Temple's bound for an excited level of Li₂H₆¹¹⁺ as a staggered trigonal dumbbell

Nucleus 1 (charge 3) is at (0,0,0.6); nucleus 2 (charge 3) is at (0,0,−0.6); nuclei 3–5 (charge 1) are at height z = 1.2, 0.72 from the z axis, at azimuths 0°, 120° and 240°; nuclei 6–8 (charge 1) are at height z = −1.2, 0.72 from the z axis, at azimuths 60°, 180° and 300°. They are held fixed. An electron in ℝ³, at distances r₁, …, r₈ from them, has H = −½Δ − 3/r₁ − 3/r₂ − 1/r₃ − … − 1/r₈ in atomic units. We enclose the lowest level E that transforms like sin 3φ (φ is the azimuth) under D₃d, about the centroid, from a trial function's mean ⟨H⟩ and variance σ².

Bounds are rounded outwards (lower ones down, upper ones up), and gaps come from the printed numbers. Each basis's ⟨H⟩ and Eckart's numerator are rounded up, and ρ and Eckart's denominator down.

The point group D₃d makes the sites within {1,2} and {3–8} equivalent. The distances, which the sums use unrounded, are
site | to 1 | to 2 | to 3 | to 4 | to 5 | to 6 | to 7 | to 8 | others' charge/distance, summed
1 | 0 | 1.2 | 0.937 | 0.937 | 0.937 | 1.94 | 1.94 | 1.94 | 7.25
3 | 0.937 | 1.94 | 0 | 1.25 | 1.25 | 2.51 | 2.80 | 2.51 | 7.51

All trial functions below have E's symmetry. If ρ is at most the next level of that symmetry, then ⟨(H−E)(H−ρ)⟩ ≥ 0, so E ≥ ⟨H⟩ − σ²/(ρ − ⟨H⟩) once ⟨H⟩ < ρ. Birman–Schwinger with N Sturmian shells on each of the 8 sites and a bounded tail certifies these floors under the first three such levels:
N | lowest | second | third | time
2 | −8.52 | −8.01 | −8.01 | 6 ms
4 | −3.95 | −3.26 | −3.10 | 10 ms
6 | −3.56 | −2.45 | −2.18 | 20 ms
8 | −3.53 | −2.39 | −2.03 | 30 ms
12 | −3.53 | −2.38 | −2.02 | 0.1 s
19 | −3.523 | −2.374 | −2.011 | 3.9 s
So take ρ = −2.38.

Now give each site Gaussians with exponents 0.05×2.5ʲ, j = 0–16 for p, 0–7 for d and 2–5 for f, and keep their combinations of that symmetry; the interval integrals take 7.8 s. Temple uses the Ritz vector, and Lehmann's bound is Temple's maximized over the basis, which grows in j or in angular momentum, whichever gives the smaller σ². The split is the percentage of σ² within 0.05 of a site, from 0.05 to 0.5, and beyond 0.5 (uncertified).
basis | size | ⟨H⟩ | σ² ≤ | split | Temple | Lehmann | its gap/(−E)
p, j≤4 | 5 | −3.244 | 0.394 | <1/3/97 | −3.71 | −3.57 | 9.3%
pd, j≤4 | 15 | −3.4970 | 0.146 | <1/7/93 | −3.628 | −3.529 | 0.91%
pdf, j≤4 | 27 | −3.52221 | 0.00731 | 1/61/38 | −3.5287 | −3.5262 | 0.11%
pdf, j≤6 | 37 | −3.52239 | 0.00192 | 3/34/63 | −3.5241 | −3.5237 | 0.037%
pdf, j≤8 | 41 | −3.522398 | 0.00150 | 2/18/80 | −3.52372 | −3.52334 | 0.027%
pdf, j≤11 | 44 | −3.522398 | 0.00148 | 1/18/81 | −3.52370 | −3.52332 | 0.026%
pdf, j≤16 | 49 | −3.522398 | 0.00150 | 1/19/80 | −3.52372 | −3.52332 | 0.026%
In the last row Temple's bound is 0.00150/1.14 ≈ 0.0013 under ⟨H⟩, and doesn't beat the Sturmian floor −3.523.

In the row pd, j≤4, Lehmann's vector cuts Temple's error, measured from −3.522398, 16-fold although only 63% of it is the wanted state; 37% is the last row's second Ritz state, at −2.37.

Leaving out some of the 49 functions moves the two unrounded bounds as follows:
left out | ⟨H⟩ rises by | Lehmann falls by
j>8 | 1.1×10⁻⁷ | 2.2×10⁻⁵
exponents up to 0.125 | 8.8×10⁻⁵ | 0.00029
d | 0.00051 | 0.0024
f | 0.024 | 0.0046
those on {1,2} | 0.0027 | 0.0032
those on {3–8} | 0.0060 | 0.012

The second level's floor from N = 2, −8.01, is under E itself and can't serve as ρ. With ρ = −3.26 from N = 4, Temple's last gap would be 0.0057 in place of 0.0013. Lehmann's method with two levels under ρ = −2.02 gives E ≥ −3.52319. Its floor for the second level of this symmetry is no better than the Sturmian one, which, with the second Ritz value, puts that level in [−2.37400, −2.37333], which is [1.1483, 1.1497] above E. By Eckart's inequality, at most (⟨H⟩ − E)/(ρ − E) ≤ 0.00061/1.14 ≤ 0.00054 of the last Ritz vector's squared norm lies outside the true state. Altogether −3.523 ≤ E ≤ −3.522398.